Casimir inequalities for the spin-1 Heisenberg distorted diamond chain

Each cell n ∈ ℤ has spins aₙ, bₙ and cₙ of length 1 (ħ = 1), and

H = Σₙ [4 (aₙ·bₙ + cₙ·aₙ₊₁) + 2 bₙ·cₙ + aₙ·cₙ + bₙ·aₙ₊₁].

Bound the ground-state energy per cell, e, in exact rationals by adding angular momenta.

Bounds and percentage ranges are rounded outwards (lower ends down, upper ends up), but a fraction's decimal after ≈ is rounded to the nearest. The gap and percentages come from the printed bounds.

Averaged over n, let x = ⟨aₙ·bₙ + cₙ·aₙ₊₁⟩/2, y = ⟨bₙ·cₙ⟩ and z = ⟨aₙ·cₙ + bₙ·aₙ₊₁⟩/2, so that e = 8x + 2y + 2z. A block here is two groups of spins, with one coupling inside each and one between them. The pairs in a group of total length A add up to [A(A + 1) − Σs(s + 1)]/2, and groups of lengths A ≥ B have a scalar product in [−B(A + 1), AB]. A block's lowest level, averaged over its images under the lattice's symmetries, is a linear inequality on the means, and a linear program combines these.

Single bonds give x ≥ −2, y ≥ −2 and z ≥ −2, so e ≥ −16 − 4 − 4 = −24.

Blocks of three spins:
- a₂·(c₁ + b₂) ≥ −1×(2 + 1), so x ≥ −3/2 (the last optimum had −2).
- With a₁ + b₁ of length 0, 1 or 2, c₁·(a₁ + b₁) + 2 a₁·b₁ is at least 0 − 4 = −4, −2 − 2 = −4 or −3 + 2 = −1, so 2x + y + z ≥ −4 (was −8).
Then e = 4x + 2(2x + y + z) ≥ −6 − 8 = −14. An optimal point is x = −3/2, y = 0, z = −1. Such blocks of four, five or six gain nothing in x, y and z alone.

Bring in the uncoupled p = ⟨aₙ·aₙ₊₁⟩, which must cancel in the end:
- With a₁ + a₂ and b₁ + c₁ of lengths (0, 0), (0, 1), (0, 2), (1, 0), (1, 1), (1, 2), (2, 0), (2, 1) or (2, 2), 2 (a₁ + a₂)·(b₁ + c₁) + a₁·a₂ + 3 b₁·c₁ is at least −8, −5, 1, −7, −8, −4, −5, −8 or −8, so 4x + 3y + 4z + p ≥ −8.
- With a₁ + b₁ of length 0, 1 or 2, −a₂·(a₁ + b₁) + a₁·b₁ is at least 0 − 2 = −2, −1 − 1 = −2 or −2 + 1 = −1, so x − z − p ≥ −2.
Then e = (14/3)x + (2/3)(4x + 3y + 4z + p) + (2/3)(x − z − p) ≥ −7 − 16/3 − 4/3 = −41/3 ≈ −13.6667. An optimal point is x = −3/2, y = −7/6, z = 1/3, p = 1/6.

All two-group blocks of up to six among seven consecutive spins (ordered a₁, b₁, c₁, a₂, …), with 12 unknowns, stay at −41/3. The uncoupled p was picked with hindsight, by trying subsets of the means in this program's certificate.

From above, take products of blocks in which two groups at full length are coupled to their least total spin. The projection theorem gives the moments, and a bond between blocks has their product. Periods of 1, 2 and 3 cells were searched.
- Single spins, repeated every cell: point a₁ up and b₁, c₁ down. Then x = −1, y = 1 and z = −1, so e ≤ −8.
- Pairs, repeated every two cells: couple a₁ with b₁ to a singlet, so that ⟨a₁·b₁⟩ = −2; likewise c₁ with a₂; likewise b₂ with c₂. Then x = (−2×2 + 2×0)/4 = −1, y = (0 − 2)/2 = −1 and z = 0, so e ≤ −10.
- Up to five spins, repeated every two cells: couple c₁ + b₂ (spin 2) with a₂ to total spin 1, pointing down, so that, for example, ⟨c₁·a₂⟩ = −3/2, ⟨cᶻ₁⟩ = −3/4 and ⟨aᶻ₂⟩ = 1/2; likewise c₂ + b₃ with a₃, pointing up. Then x = −3/2, y = −9/16 and z = 3/8, so e ≤ −99/8 = −12.375.

Numerically, locally translation-invariant density matrices on 7 spins certify e ≥ −12.955 (0.6 s for the best cluster tried), and a matrix-product state of bond dimension 32 certifies e ≤ −12.931 (0.7 s). The gap between the rational bounds −41/3 and −99/8 is 1.292, about 10% of |e| ≈ 12.931. By the numerical bounds, the rational lower bound's own error is 55 to 57% of that gap.

The matrix-product state has x = −1.4553, y = −1.1474, z = 0.5028 and p = −0.1756 (uncertified). Its excess over −41/3 is the sum of each inequality's slack times its multiplier:

inequality | slack | multiplier | product
x ≥ −3/2 | 0.0447 | 14/3 | 0.2086
4x + 3y + 4z + p ≥ −8 | 0.5722 | 2/3 | 0.3815
x − z − p ≥ −2 | 0.2175 | 2/3 | 0.1450

These products, from the rounded means, add up to 0.7351.

With coupling J on the z bonds, e = 8x + 2y + 2Jz. Keep to coupled pairs. Other blocks then matter too, and give x + y ≥ −3, 2x + 2y + z ≥ −5, 4x + 3y + 4z ≥ −9, 2x + z ≥ −4, x + z ≥ −5/2 and z ≥ −3/2.

J | optimal x, y, z | e ≥
0 to 1/2 | −3/2, −3/2, 1 | −15 + 2J
1/2 to 4/3 | −3/2, −1, 0 | −14
4/3 to 4 | −3/2, 1/3, −1 | −34/3 − 2J
4 to 16 | −1, 1/3, −3/2 | −22/3 − 3J